Sums of squares for a spin-½ chain with XZ, ZX and X terms

Each site n ∈ ℤ has a spin ½, with Pauli matrices Xₙ, Yₙ, Zₙ, and

H = Σₙ [−XₙZₙ₊₁ − ZₙXₙ₊₁ + 0.5 Xₙ].

Bound the ground-state energy per site, e, by writing H as a constant plus squares.

Bounds are rounded outwards (lower ones down, upper ones up), but values after ≈ are rounded to the nearest. Gaps come from the printed numbers.

Term by term, e ≥ −2.5. Anticommuting terms do better, with a term shared among its translates where that helps: (−X₁Z₂ + 0.5X₂)² = 1.25 and (−0.5Z₁X₂ − 0.5Z₂X₃)² = 0.5, so e ≥ −√1.25 − √0.5 ≥ −1.826.

A square A†A has a nonnegative mean, and a Pauli string's lies in [−1, 1]. Write ≃ for equality once summed over translates.
A = 12 + 4X₂ − 6X₁Z₂ − 6Z₂X₃ − 3X₂X₄ has A†A = 241 + 96X₂ − 24X₄ − 144X₁Z₂ − 144Z₂X₃ + 72X₁X₃ − 72X₂X₄ ≃ 241 + 72X₁ − 144X₁Z₂ − 144Z₁X₂.
The summand of H is then ≃ (1/144) A†A − 241/144, so e ≥ −241/144 ≈ −1.6736.

A better choice:
B = 6 + 2X₂ + Z₂ − 3Z₁X₂ − 3Z₂X₃ has B†B = 59 − 12Z₁ + 24X₂ + 12Z₂ − 6X₃ − 36Z₁X₂ − 36Z₂X₃ ≃ 59 + 18X₁ − 72Z₁X₂.
C = 6 + 2X₂ + Z₂ − 3X₁Z₂ − 3X₂Z₃ has C†C = 59 − 6X₁ + 24X₂ + 12Z₂ − 12Z₃ − 36X₁Z₂ − 36X₂Z₃ ≃ 59 + 18X₁ − 72X₁Z₂.
The summand of H is then ≃ (1/72) B†B + (1/72) C†C − 59/36, so e ≥ −59/36 ≈ −1.6389.

Matrix-product states of bond dimension χ give e ≤ −1.5483 (χ = 2), −1.55111 (χ = 4) and −1.55112 (χ = 8 to 32). From its unrounded means, the best has ⟨B†B⟩ = 3.16 and ⟨C†C⟩ = 3.16. With their weights these contribute 0.0439 + 0.0439 = 0.0878, which up to rounding is its excess over −59/36. The best product state found has −1.36791, which puts the correlation energy at about 0.18321. Gaps to −1.55112 below are fractions of that.

A semidefinite program finds the best squares built from all strings, of limited length, in a window of sites, with leftover terms of H bounded by their size:

most factors | most sites spanned | window | strings | e ≥ | gap | time
1 | 1 | 4 | 13 | −2.048 | 271% | 0.01 s
1 | 1 | 12 | 37 | −2.047 | 271% | 0.03 s
2 | 2 | 4 | 40 | −1.585 | 18% | 0.03 s
2 | 2 | 10 | 112 | −1.5531 | 1.1% | 0.4 s
2 | 3 | 6 | 100 | −1.5562 | 2.8% | 0.2 s
3 | 3 | 4 | 112 | −1.585 | 18% | 0.1 s
3 | 3 | 6 | 208 | −1.5558 | 2.6% | 2 s
2 | 3 | 10 | 184 | −1.55182 | 0.38% | 3 s

So −1.55182 ≤ e ≤ −1.55112. The lower bound comes from the row (2, 3, 10), by a separate certificate that is not printed. The row (2, 2, 10) falls from −1.5531 to −1.564 when the squares may not use Yₙ anywhere, −1.5583 without ZₙZₙ₊₁, −1.5571 without Zₙ, −1.5568 without XₙXₙ₊₁, −1.5550 without Xₙ, −1.5535 without the identity, −1.5534 without ZₙXₙ₊₁ and −1.5534 without XₙZₙ₊₁. Other strings, which it uses no more than these, were not tested.

uncertified mean | best row's optimum | trial state
XₙZₙ₊₁ | 0.616 | 0.615
ZₙXₙ₊₁ | 0.616 | 0.615
Xₙ | −0.639 | −0.643